Certifying the spin gap of a C₁₀H₁₀ anion with one triangle in the Pariser–Parr–Pople model

The neutral parent is C₁₀H₁₀, with the SMILES C=CC(=C)C(C=C)=C1C=C1. Its 10 carbons, numbered in that order, have one π orbital each, and the 10 bonds are 1–2–3–4, 5–6–7, 8–9–10, 3–5, 5–8 and 8–10. The Hamiltonian is H = −t Σ hᵢⱼ + U Σ nᵢ↑nᵢ↓ + Σ Vᵢⱼ(nᵢ − 1)(nⱼ − 1), where hᵢⱼ = Σσ (c†ᵢσ cⱼσ + h.c.) hops along a bond. Here t = 2.4 eV and U = 11.13 eV. The geometry is idealized as flat, with bonds of 1.4 Å, regular rings, radial bonds from the rings and 120° angles in the chains; 1–2–3–5, 2–3–5–8, 3–5–6–7 and 3–5–8–9 are trans. The last sum has each pair of atoms once. At r Å apart, Vᵢⱼ is the Mataga–Nishimoto form U/(1 + Ur/14.4) rounded to 0.01 eV, which at the shortest distances gives 5.35 eV at 1.40 Å, 3.87 eV at 2.425 Å and 3.60 eV at 2.705 Å.

For 11 π electrons in this finite lattice model, E(S) is the lowest energy with total spin S. Which spin lies lowest, and by how much?

Bounds are rounded outwards (lower ones down, upper ones up). Gaps and percentages come from the rounded numbers.

The Hückel levels are −5.656, −4.303, −3.050, −1.651, −0.321, 1.572, 2.400 (twice), 3.434 and 5.174 eV, so 11 free electrons leave an open shell, with one in the orbital at 1.572 eV. Atom by atom, the frontier orbital is (0.60, −0.39, −0.34, 0.52, 0.09, 0.11, −0.17, 0.17, −0.10, −0.10) at 1.572 eV. The table has the first four of the five possible spins.

S | multiplets | free electrons | E(S) ≤ (Lanczos vector)
1/2 | 27,720 | −28.39 | −8.064
3/2 | 19,800 | −25.67 | −6.832
5/2 | 4,950 | −21.62 | −4.375
7/2 | 440 | −15.13 | −0.520

The trial states suggest Δ = E(3/2) − E(1/2) ≈ 1.232 eV, but a positive lower bound on Δ needs a lower bound on E(3/2) above −8.064 eV. We minimize ⟨H⟩ over moments for which ⟨A†B⟩ is a positive semidefinite matrix, and verify the dual solution in interval arithmetic. The sector enters as ⟨A†Z⟩ = 0 for Z = Σnᵢ − 11 and the total Sᶻ − S and S⁺, which annihilate a multiplet's top state. Rung 0 draws A and B from 1, cᵢσ, nᵢ, nᵢ↑nᵢ↓, cᵢ↑cᵢ↓ and the spins Sᵢ, and each later rung adds a family, all together with adjoints, spin-rotated images and i ↔ j.

rung | added | moments | seconds | E(1/2) ≥ | E(3/2) ≥ | Δ ≥ | Δ ≤
0 | – | 615 and 615 | 0.7 | −17.616 | −15.480 | −7.416 | 10.784
1 | nᵢ↓cᵢ↑ on the 10 atoms | 885 and 885 | 1.1 | −11.639 | −10.171 | −2.107 | 4.807
2 | c†ᵢσ cⱼσ′ and cᵢσ cⱼσ′ on the 10 bonds | 2341 and 2341 | 18 | −9.464 | −8.094 | −0.030 | 2.632
3 | Sᶻᵢcⱼ↑ + S⁻ᵢcⱼ↓ on the 10 bonds | 3237 and 3237 | 40 | −8.939 | −7.705 | 0.359 | 2.107

Rung 3 is the first to prove Δ > 0, and the last bracket is 142% as wide as the expected gap. For the other spins, rung 1 without the condition on S⁺ gives E(S) ≥ −7.277 eV for all S ≥ 5/2. So the ground state is a doublet, and these bounds put every other spin at least 0.359 eV higher. The differences of each rung's two lower bounds, 1.468, 1.370 and 1.234 eV from rung 1 on, are only estimates. At rung 1, a rotation-invariant mixture with only ⟨S²⟩ ≥ 15/4 has 470 moments and gives E(3/2) ≥ −11.842 eV, a loss of 1.671 eV. Keeping Sᶻ = 3/2 but dropping the condition on S⁺ gives −10.171 eV, with no loss at these digits.

Some uncertified moments at rung 3, beside the trial states', are:

moment | S = 1/2, optimum | S = 1/2, trial | S = 3/2, optimum | S = 3/2, trial
⟨Sᶻ₁⟩ | 0.044 | 0.006 | 0.210 | 0.232
⟨Sᶻ₂⟩ | 0.004 | −0.003 | 0.026 | −0.012
⟨Sᶻ₃⟩ | 0.009 | 0.007 | 0.057 | 0.077
⟨Sᶻ₄⟩ | 0.060 | −0.024 | 0.339 | 0.411
⟨Sᶻ₅⟩ | 0.001 | −0.009 | 0.091 | 0.109
⟨Sᶻ₆⟩ | 0.004 | 0.006 | 0.016 | −0.038
⟨Sᶻ₇⟩ | 0.001 | −0.016 | 0.164 | 0.120
⟨Sᶻ₈⟩ | 0.001 | −0.027 | 0.037 | −0.034
⟨h₁₂⟩ | 1.438 | 1.597 | 1.226 | 1.279
⟨h₂₃⟩ | 0.911 | 0.720 | 1.087 | 1.099
⟨h₃₄⟩ | 1.268 | 1.393 | 0.882 | 0.710
⟨h₃₅⟩ | 0.829 | 0.858 | 0.898 | 0.973
⟨h₅₆⟩ | 0.926 | 0.886 | 1.005 | 0.876
⟨h₅₈⟩ | 1.116 | 1.055 | 0.940 | 0.931
⟨h₆₇⟩ | 1.487 | 1.540 | 1.298 | 1.491
⟨h₈₉⟩ | 0.861 | 1.016 | 0.939 | 1.048
electrons per orbital at −1.651 | 1.851 | 1.843 | 1.750 | 1.805
electrons per orbital at −0.321 | 1.733 | 1.847 | 1.124 | 1.107
electrons per orbital at 1.572 | 0.477 | 0.211 | 0.888 | 0.985
electrons per orbital at 2.400 | 0.483 | 0.565 | 0.617 | 0.564
electrons per orbital at 3.434 | 0.109 | 0.097 | 0.133 | 0.122

For the plain Hubbard model on the same graph, in units of t, the first rungs give these lower bounds on Δ.

model | E(1/2) ≤ | E(3/2) ≤ | difference | rung 1 | rung 2
Hubbard, U = 1t | −8.901 | −8.099 | 0.802 | 0.615 | 0.703
Hubbard, U = 2t | −6.353 | −5.825 | 0.528 | −0.039 | 0.225
Hubbard, U = 4t | −2.494 | −2.103 | 0.391 | −0.763 | −0.255